A moment hierarchy for spins 1 on an icosahedron

All 12 sites have spin s = 1. H = Σ J Sᵢ·Sⱼ over 30 bonds:
J = 1 on the path 1–2–…–12, 1–3, 1–6, 1–10, 1–12, 2–4, 2–9, 2–10, 3–5, 3–6, 4–8, 4–9, 5–7, 5–8, 6–12, 7–11, 7–12, 8–11, 9–11, 10–12
It has 531,441 states and 120 site symmetries. Enclose its ground-state energy E₀.

Bounds are rounded outwards (lower ones down, upper ones up), and μ is rounded up. Gaps and percentages come from the printed bounds.

Luttinger–Tisza. The matrix J has det(x − J) = (x + 1)⁵(x − 5)(x² − 5)³. Its lowest eigenvalue is about −2.2361 (3-fold), so J + μ ⪰ 0 for μ = 2.237. Then H + ½Σ μSᵢ² is a sum of squares, and E₀ ≥ −½Σ μ s(s+1) = −½(12×2.237×2) ≥ −26.844. With s² instead, unentangled states have ⟨H⟩ ≥ −13.422.

Or split H into solvable pieces and their symmetry images, and add up the minima. S(A) sums the spins on the sites A:
  0.25 S(1,2,3)² ≥ 0 [20 images]
Pairs in several pieces get their full J: 2×0.5 = 1 on 1–2 (and pairs equivalent by symmetry). Subtract the squares' s(s+1) terms, 15×2 = 30. So E₀ ≥ −30.

From above, couple spins of sizes a and b to c (a ⊗ b → c), step by step. In a coupled state Sᵢ acts as gᵢS(A) (projection theorem), with g = 1 at first. Joining A to B adds the energy K times the product S(A)·S(B), where K = Σ J gᵢgⱼ over the bonds between them:
  Align S(3,12) to 2: g = 1/2.
  Align S(4,10) to 2: g = 1/2.
  Align S(5,11) to 2: g = 1/2.
  S₂ with S(4,10), 1 ⊗ 2 → 1: product (2 − 2 − 6)/2 = −3, K = 2×1×(1/2) = 1, energy −3; g scales by (2 − 3)/2 = −1/2 and 3/2.
  S₁ with S(3,12), 1 ⊗ 2 → 1: product (2 − 2 − 6)/2 = −3, K = 2×1×(1/2) = 1, energy −3; g scales by (2 − 3)/2 = −1/2 and 3/2.
  S(2,4,10) with S₈, 1 ⊗ 1 → 2: product (6 − 2 − 2)/2 = 1, K = 1×(3/4) = 0.75, energy 0.75; g scales by 1/2 and 1/2.
  S(1,3,12) with S₇, 1 ⊗ 1 → 2: product (6 − 2 − 2)/2 = 1, K = 1×(3/4) = 0.75, energy 0.75; g scales by 1/2 and 1/2.
  S(1,3,7,12) with S₆, 2 ⊗ 1 → 1: product (2 − 6 − 2)/2 = −3, K = 1×(−1/4) + 2×1×(3/8) + 1×(1/2) = 1, energy −3; g scales by (6 − 3)/2 = 3/2 and −1/2.
  S(1,3,6,7,12) with S(5,11), 1 ⊗ 2 → 1: product (2 − 2 − 6)/2 = −3, K = 2×1×(1/2)×(9/16) + 1×(−1/2)×(1/2) + 2×1×(1/2)×(3/4) = 1.0625, energy −3.1875; g scales by (2 − 3)/2 = −1/2 and 3/2.
  S(2,4,8,10) with S₉, 2 ⊗ 1 → 1: product (2 − 6 − 2)/2 = −3, K = 1×(−1/4) + 2×1×(3/8) + 1×(1/2) = 1, energy −3; g scales by (6 − 3)/2 = 3/2 and −1/2.
  S(1,3,5,6,7,11,12) with S(2,4,8,9,10), 1 ⊗ 1 → 0: product (0 − 2 − 2)/2 = −2, K = 291/256, energy −291/128.
So E₀ ≤ −4×3 + 2×0.75 − 3.1875 − 291/128 = −2043/128, with S = 0.

Matrix-product states of spin 0 keeping 10, 30, 100 and 141 multiplets (1 s) certify E₀ ≤ −17.641, −18.460, −18.560 and −18.561. From below, minimize ⟨H⟩ over moments that obey ⟨O†O⟩ ≥ 0 for O in a growing span of operators, and two commutator conditions that any ground state meets. Quadratics are Sᵢ·Sⱼ, Sᵢ×Sⱼ and the symmetric traceless tensors SᵢᵃSⱼᵇ (also with i = j). Gaps are relative to the best trial energy, −18.561:
  the identity and the 12 spins, which is Luttinger–Tisza with the best μ (3 moments, <0.1 s): E₀ ≥ −26.833, gap 45%
  + quadratics on the 30 bonds (27 moments, <0.1 s): E₀ ≥ −20.035, gap 7.9%
  + quadratics on 60 pairs within distance 2 (39 moments, 0.1 s): E₀ ≥ −19.724, gap 6.3%
  + quadratics on all 66 pairs (39 moments, 0.1 s): E₀ ≥ −19.721, gap 6.2%
  + ⟨[H, Sᵢ·Sⱼ×Sₖ]⟩ = 0 (39 moments, <0.1 s): E₀ ≥ −19.716, gap 6.2%
  + ⟨[O†, [H, O]]⟩ ≥ 0 (39 moments, 0.1 s): E₀ ≥ −19.523, gap 5.2%
  + Sᵢ(Sⱼ·Sₖ) and Sᵢ·Sⱼ×Sₖ on connected sites (310 moments, 1 s): E₀ ≥ −19.086, gap 2.8%
So −1.5905 ≤ E₀/12 ≤ −1.5467. Entanglement gains at least −13.422 + 18.561 = 5.139, and the enclosure's width, 0.525, is 10% of that.

The quadratics gain 7.112 in reaching −19.721. That bound falls to −20.569 (12% of the gain lost) without Sᵢ·Sⱼ, falls to −23.649 (55% of the gain lost) without Sᵢ×Sⱼ and falls to −19.724 (under 1% of the gain lost) without the tensors.

Uncertified mean ⟨Sᵢ·Sⱼ⟩ in the last relaxation (trial state in brackets):
  distance 1: −0.636 (−0.619) on 30 pairs like 1–2
  distance 2: 0.414 (0.368) on 30 pairs like 1–4
  distance 3: −0.890 (−0.746) on 6 pairs like 1–8
The pieces' gap of 62% arises as the trial state's unrounded correlations give 0.25 S(1,2,3)² ≈ 0.57 against 0.

With ⟨H⟩ at most the trial energy, quadratics and commutators certify that in any ground state ⟨Sᵢ·Sⱼ⟩, averaged over the 30 pairs like 1–4, is in [0.317, 0.478], out of [−2, 1]. Likewise S(S+1) ≤ 3.3, so the total spin is at most 1.